The low levels of Li₂H₁₂¹⁷⁺ as a staggered hexagonal dumbbell

Nucleus 1 (charge 3) is at (0,0,0.3); nucleus 2 (charge 3) is at (0,0,−0.3); nuclei 3–8 (charge 1) are at height z = 0.6, 0.5 from the z axis, at azimuths 0°, 60°, …, 300°; nuclei 9–14 (charge 1) are at height z = −0.6, 0.5 from the z axis, at azimuths 30°, 90°, …, 330°. They are held fixed. An electron in ℝ³, at distances r₁, …, r₁₄ from them, has H = −½Δ − 3/r₁ − 3/r₂ − 1/r₃ − … − 1/r₁₄ in atomic units. Which levels lie below −11.52, and in what order?

Bounds are rounded outwards (lower ones down, upper ones up). Gaps come from the printed bounds.

The point group D₆d makes the sites within {1,2} and {3–14} equivalent. Its 9 symmetry sectors are named here by a function that belongs to each, about the centroid, (s) being the invariant one and φ the azimuth; (x,y), (xy), (xz), (xyz) and (cos 3φ) are 2-fold. The second level of (s) is called 2(s). One s orbital on each of the 14 sites spans 2×(s), (x,y), 2×(z), (xy), (xz), (xyz) and (cos 3φ), and the 42 p orbitals span 3×(s), 4×(x,y), 3×(z), 3×(xy), 4×(xz), 3×(xyz), 3×(cos 3φ), (sin 6φ) and (z sin 6φ).

The table gives the distances Rᵢⱼ and, from their unrounded values, the potential of the other charges Zⱼ and ⟨H⟩ (rounded up) in each nucleus's own 1s orbital.
site | to 1,2 | to 3–14 | Σ Zⱼ/Rᵢⱼ | 1s energy
1 | 0.6 | 0.583 (×6), 1.03 (×6) | 21.1 | −24.3
3 | 0.583, 1.03 | 0.5 (×2), 0.866 (×2), 1, 1.23 (×2), 1.39 (×2), 1.54 (×2) | 19.7 | −13.0

By Birman–Schwinger, the levels below −(4.8)²/2 are as many as the eigenvalues above 4.8 of Σ ZᵢPᵢₙ/n, where Zᵢ is site i's charge and Pᵢₙ projects on its shell n of Sturmians (hydrogen orbitals with exponent 4.8) in the inner product of −½Δ + 11.52. Past shell N, replacing 1/n by 0 can only lower that count, and by 1/(N+1) only raise it. The larger count is finite once 18/(N+1) < 4.8, from N = 3 on. Interval arithmetic gives these numbers of levels in each sector, and of states in all:
N | (s) | (x,y) | (z) | (xy) | (xz) | others | states | time
2 | ≥1 | ≥0 | ≥0 | ≥0 | ≥0 | ≥0 | ≥1 | 10 ms
3 | 1–6 | 1–4 | 1–5 | 0–2 | 0–3 | 0–4 | 4–37 | 30 ms
4 | 2–3 | 1–2 | 1–2 | 0–1 | 0–1 | 0 | 5–13 | 40 ms
6 | 3 | 1 | 2 | 1 | 1 | 0 | 11 | 90 ms
So exactly 11 states, not counting spin, lie below −11.52.

Moving the exponent from 4.8 until a count changes encloses each level E.
level | N=4 (0.1 s) | N=8 (0.4 s) | N=13 (4.2 s) | functions | last gap/(−E)
1(s) | [−26.7, −23.7] | [−26.12, −25.95] | [−26.076, −26.037] | 575 | 0.1%
2(s) | [−16.9, −11.7] | [−15.97, −15.82] | [−15.933, −15.912] | 575 | 0.1%
3(s) | [−14.7, −9.7] | [−13.61, −13.43] | [−13.568, −13.542] | 575 | 0.2%
1(x,y) | [−18, −15] | [−17.579, −17.524] | [−17.5710, −17.5658] | 957 | 0.03%
1(z) | [−23.0, −17.8] | [−22.08, −21.88] | [−22.023, −21.976] | 575 | 0.2%
2(z) | [−15.3, −7.8] | [−13.12, −12.68] | [−13.010, −12.937] | 575 | 0.6%
1(xy) | [−13, −9] | [−12.287, −12.205] | [−12.2752, −12.2702] | 951 | 0.04%
1(xz) | [−15.8, −10.3] | [−14.79, −14.65] | [−14.764, −14.752] | 957 | 0.08%
Of 24 pairs of levels in different sectors, these columns order 11, 24 and 24. N = 13 proves 1(s) < 1(z) < 1(x,y) < 2(s) < 1(xz) < 3(s) < 2(z) < 1(xy).

The first excitation, to 1(z), costs between 4.01 and 4.10.

With all lengths times 2, N = 13 gives 1(s) in [−15.52, −15.38], 1(z) in [−14.52, −14.32], 1(x,y) in [−10.8663, −10.8571], 2(s) in [−10.623, −10.605], 1(xz) in [−10.014, −9.997], 3(s) in [−9.62, −9.49], 2(z) in [−9.95, −9.82] and 1(xy) in [−8.492, −8.480]. So on the way 3(s) crosses 2(z).